Cluster expansion of a lattice gas on the triangular lattice: how to share the energy among clusters

The infinite triangular lattice consists of the integer points (x, y), with metric R² = x² + xy + y². Each site has an occupation n = 0 or 1, and H = Σ V nᵢnⱼ + Σ W nᵢnⱼnₖ + Σ Y nᵢnⱼnₖnₗ − Σ μ nᵢ, counting each pair once, with couplings labelled by symmetry class. W₁ acts on every image of the equilateral triangle (0,0), (1,0), (0,1) (2 per site). W₂ acts on every image of the triangle (0,0), (1,0), (1,1) (6 per site). W₃ acts on every image of the straight row (0,0), (1,0), (2,0) (3 per site). Y acts on every image of the rhombus (0,0), (1,0), (0,1), (1,1) (3 per site).

class | R² | example | pairs per site
1 | 1 | (0,0) to (1,0) | 3

Bound the ground-state energy per site, E₀, for (V₁, W₁, W₂, W₃, Y, μ) = (3, −1, 1, 1, −1, 14), (6, 1, 2, 2, 3, 29) and (4, −2, 1, −1, 1, 23).

Lower bounds given as decimals are rounded down. Gaps come from the printed bounds.

With spatial averages θ = ⟨n⟩, P = ⟨nᵢnⱼ⟩, T = ⟨nᵢnⱼnₖ⟩ and U = ⟨nᵢnⱼnₖnₗ⟩, the energy per site is E = 3V₁P₁ + 2W₁T₁ + 6W₂T₂ + 3W₃T₃ + 3YU − μθ. If a cluster's energy ε averages to E over its symmetry images, then E₀ ≥ min ε. Equal shares divide each coefficient by the number of such terms in the cluster. Optimized shares, from a linear program, move weight between terms that are congruent under the lattice's symmetries. Consistent marginals also allow differences of congruent products that are not in H, which average to zero too. Every bound is checked exactly on all states. The clusters need not be nested, and a site's letter also stands for its value.

sites | cluster | terms in θ, P₁, T₁, T₂, T₃, U | states up to symmetry
7 | a (1,0), b (2,0), c (0,1), d (1,1), e (2,1), f (0,2), g (1,2) | 7, 12, 6, 12, 3, 6 | 26
8 | a (1,−1), b (0,0), c (1,0), d (2,0), e (−1,1), f (0,1), g (1,1), k (0,2) | 8, 13, 6, 12, 6, 5 | 84
10 | a (1,−1), b (2,−1), c (0,0), d (1,0), e (2,0), f (0,1), g (1,1), k (2,1), l (0,2), m (1,2) | 10, 19, 10, 22, 8, 11 | 312
12 | a (0,−1), b (1,−1), c (2,−1), d (−1,0), e (0,0), f (1,0), g (2,0), k (−1,1), l (0,1), m (1,1), o (−1,2), p (0,2) | 12, 24, 13, 30, 12, 15 | 752

The 7-site cluster can be checked by hand. The table below lists its states up to symmetry, with their sums of the terms in θ, P₁, T₁, T₂, T₃, U, and their energies.
For (3, −1, 1, 1, −1, 14), equal shares for (θ, P₁, T₁, T₂, T₃, U) are (−2, 3/4, −1/3, 1/2, 1, −1/2), which gives ε₁ ≥ −13/2. Adding (8/33)(a + b + c + e + f + g) − (16/11)d + (17/132)(ab + ac + be + cf + eg + fg) − (17/132)(ad + bd + cd + de + df + dg) − (1/33)(abc + abe + acf + beg + cfg + efg) + (1/33)(ade + adf + bcd + bdg + cdg + def), which averages to 0, gives ε₁′ ≥ −58/11.
For (6, 1, 2, 2, 3, 29), equal shares are (−29/7, 3/2, 1/3, 1, 2, 3/2), which gives ε₂ ≥ −95/7. Adding (9/14)(a + b + c + e + f + g) − (27/7)d + (1/4)(ab + ac + be + cf + eg + fg) − (1/4)(ad + bd + cd + de + df + dg) − (abc + abe + acf + beg + cfg + efg) + (ade + adf + bcd + bdg + cdg + def), which averages to 0, gives ε₂′ ≥ −21/2.
For (4, −2, 1, −1, 1, 23), equal shares are (−23/7, 1, −2/3, 1/2, −1, 1/2), which gives ε₃ ≥ −268/21. Adding −(43/168)(ab + ac + be + cf + eg + fg) + (43/168)(ad + bd + cd + de + df + dg), which averages to 0, gives ε₃′ ≥ −49/4.

abcdefg | sums of its terms | 12ε₁ | 66ε₁′ | 42ε₂ | 12ε₂′ | 42ε₃ | 168ε₃′
0000000 | 0, 0, 0, 0, 0, 0 | 0 | 0 | 0 | 0 | 0 | 0
0000001 | 1, 0, 0, 0, 0, 0 | −24 | −116 | −174 | −42 | −138 | −552
0000011 | 2, 1, 0, 0, 0, 0 | −39 | −174 | −285 | −63 | −234 | −979
0000110 | 2, 0, 0, 0, 0, 0 | −48 | −232 | −348 | −84 | −276 | −1104
0000111 | 3, 2, 0, 1, 0, 0 | −48 | −201 | −354 | −84 | −309 | −1322
0001000 | 1, 0, 0, 0, 0, 0 | −24 | −228 | −174 | −96 | −138 | −552
0001001 | 2, 1, 0, 0, 0, 0 | −39 | −303 | −285 | −123 | −234 | −893
0001011 | 3, 3, 1, 0, 0, 0 | −49 | −342 | −319 | −125 | −316 | −1221
0001110 | 3, 2, 0, 1, 0, 0 | −48 | −343 | −354 | −126 | −309 | −1150
0001111 | 4, 5, 2, 2, 0, 1 | −53 | −348 | −206 | −85 | −335 | −1297
0010100 | 2, 0, 0, 0, 0, 0 | −48 | −232 | −348 | −84 | −276 | −1104
0010101 | 3, 1, 0, 0, 0, 0 | −63 | −290 | −459 | −105 | −372 | −1531
0010111 | 4, 3, 0, 2, 0, 0 | −57 | −228 | −423 | −105 | −384 | −1665
0011100 | 3, 2, 0, 0, 1, 0 | −42 | −312 | −312 | −126 | −372 | −1402
0011101 | 4, 4, 1, 1, 1, 0 | −46 | −316 | −304 | −104 | −433 | −1646
0011111 | 5, 7, 3, 4, 1, 2 | −45 | −288 | −9 | −21 | −396 | −1541
0110001 | 3, 0, 0, 0, 0, 0 | −72 | −348 | −522 | −126 | −414 | −1656
0110011 | 4, 2, 0, 1, 0, 0 | −72 | −317 | −528 | −126 | −447 | −1874
0110110 | 4, 2, 0, 0, 0, 0 | −78 | −348 | −570 | −126 | −468 | −1958
0110111 | 5, 4, 0, 3, 0, 0 | −66 | −255 | −492 | −126 | −459 | −2008
0111001 | 4, 3, 0, 3, 0, 0 | −51 | −348 | −381 | −105 | −363 | −1323
0111011 | 5, 6, 2, 4, 1, 1 | −44 | −287 | −149 | −40 | −431 | −1638
0111110 | 5, 6, 2, 2, 2, 0 | −38 | −254 | −212 | −58 | −536 | −2058
0111111 | 6, 9, 4, 7, 2, 3 | −31 | −193 | 230 | 67 | −436 | −1701
1110111 | 6, 6, 0, 6, 0, 0 | −54 | −162 | −414 | −126 | −450 | −2058
1111111 | 7, 12, 6, 12, 3, 6 | −12 | −66 | 756 | 216 | −378 | −1512

For (3, −1, 1, 1, −1, 14), take particles only where 2x − y ≡ 0, 1, 3, 4 mod 8 (8-site cell). Its moments (θ, P₁, T₁, T₂, T₃, U) are (1/2, 5/24, 1/8, 1/24, 0, 1/24), so E₀ ≤ −21/4. The table gives a lowest state of each cluster under equal shares, and its lower bounds. Gaps, in brackets, are relative to the ordering energy (a uniformly random configuration’s energy minus this one’s), −65/16 + 21/4 = 19/16. Consistent marginals gain nothing over optimized shares on these clusters.

sites | lowest state | equal | optimized
7 | 0110110 | −13/2 (105%) | −58/11 (1.9%)
8 | 10011001 | −7 (147%) | −21/4
10 | 1110001111 | −6.339 (92%) | −21/4
12 | 101100101011 | −6.446 (101%) | −21/4

So E₀ = −21/4. On 7 sites equal shares pick 0110110, which, averaged over the cluster's symmetries, gives ⟨d⟩ = 0 but ⟨a⟩ = 2/3, although these are congruent.

For (6, 1, 2, 2, 3, 29), take particles only where y ≡ 0 mod 2 (2-site cell). Its moments are (1/2, 1/6, 0, 0, 1/6, 0), so E₀ ≤ −21/2. Gaps, in brackets, are relative to the ordering energy, −111/16 + 21/2 = 57/16. Consistent marginals gain nothing over optimized shares on these clusters.

sites | lowest state | equal | optimized
7 | 0110110 | −95/7 (86%) | −21/2
8 | 10011001 | −29/2 (112%) | −127/12 (2.3%)
10 | 0110010101 | −479/38 (59%) | −21/2
12 | 101100101011 | −1015/78 (71%) | −21/2

So E₀ = −21/2.

For (4, −2, 1, −1, 1, 23), take vacancies only at (0,0), with periods (2,0), (0,2) (4-site 2×2 cell). Its moments are (3/4, 1/2, 1/4, 1/4, 1/2, 0), so E₀ ≤ −49/4. Gaps, in brackets, are relative to the ordering energy, −135/16 + 49/4 = 61/16. Consistent marginals gain nothing over optimized shares on these clusters.

sites | lowest state | equal | optimized
7 | 0111110 | −268/21 (13%) | −49/4
8 | 11011011 | −757/52 (61%) | −49/4
10 | 0111110111 | −12.476 (5.9%) | −49/4
12 | 101111101011 | −12.781 (14%) | −49/4

So E₀ = −49/4. On 7 sites equal shares pick 0111110, which gives ⟨ad⟩ = 2/3 but ⟨ab⟩ = 1/3.

The linear programs for the two largest clusters took 0.2 s on 10 sites and 0.6 s on 12 sites.